Which solvable potential comes closest to a wine-bottle well?

In the continuum in three dimensions, H = −∇² + V(r) (ħ = 1, mass ½), with V(r) = −3(1 + 2r²)e^(−r²). With n radial nodes, bound the level (n = 0, ℓ = 0) by pointwise comparison with solvable potentials. Errors, in brackets, are relative to the binding energy.

Bounds are rounded outwards (lower ones down, upper ones up). Errors and the gap come from the printed numbers.

Let U be V plus the centrifugal term. If U − W ≥ c everywhere, min–max puts each level above c plus W's level, and U − W ≤ c puts it below. Each c is proved in interval arithmetic, for rounded parameters. Only some of the forms tried are listed. On each side the last is the best, leaving aside any that barely improves on a simpler one. Errors are measured from the middle of the node count's interval.

For n = 0, ℓ = 0, U = −3(1 + 2r²)e^(−r²), and a validated node count gives −1.201 < E < −1.200.
- The Pöschl–Teller form, W = α²s(s − 1)/sinh²(αr) − α²b(b + 1) sech²(αr), has the level −α²(b − s − 2n)² if b > s + 2n. With α = 0.67, s = 1 and b = 2.89: W = −5.04657869 sech²(0.67r) and U − W ≥ −0.004, tightest at r ≈ 1.1 and ∞. Adding −(0.67·1.89)² ≈ −1.604 gives E ≥ −1.61 (34%).
- The pseudoharmonic form, W = s(s − 1)/r² + b²r², has the level b(4n + 2s + 1). With s = 1.14 and b = 1.08: W = 0.1596/r² + 1.1664r² and U − W ≤ −4.432, tightest at r ≈ 0.52 and 1.5. Adding 1.08·3.28 ≈ 3.5424 gives E ≤ −0.88 (27%).
- Pöschl–Teller, with α = 0.44, s = 1.21 and b = 6.42: W = 0.04919376/sinh²(0.44r) − 9.22240704 sech²(0.44r) and U − W ≤ 4.324, tightest at r ≈ 0.57 and 1.6. Adding −(0.44·5.21)² ≈ −5.255 gives E ≤ −0.93 (23%).
The gap is 57%. This is how far the two best curves lie from U:
r | 0.33 | 0.68 | 1.2 | 1.8 | 2.8
probability inside r | 2% | 15% | 52% | 84% | 98%
Pöschl–Teller, below | 1.535 | 0.496 | 0.053 | 0.649 | 0.437
Pöschl–Teller, above | 0.887 | 0.050 | 0.179 | 0.056 | 1.698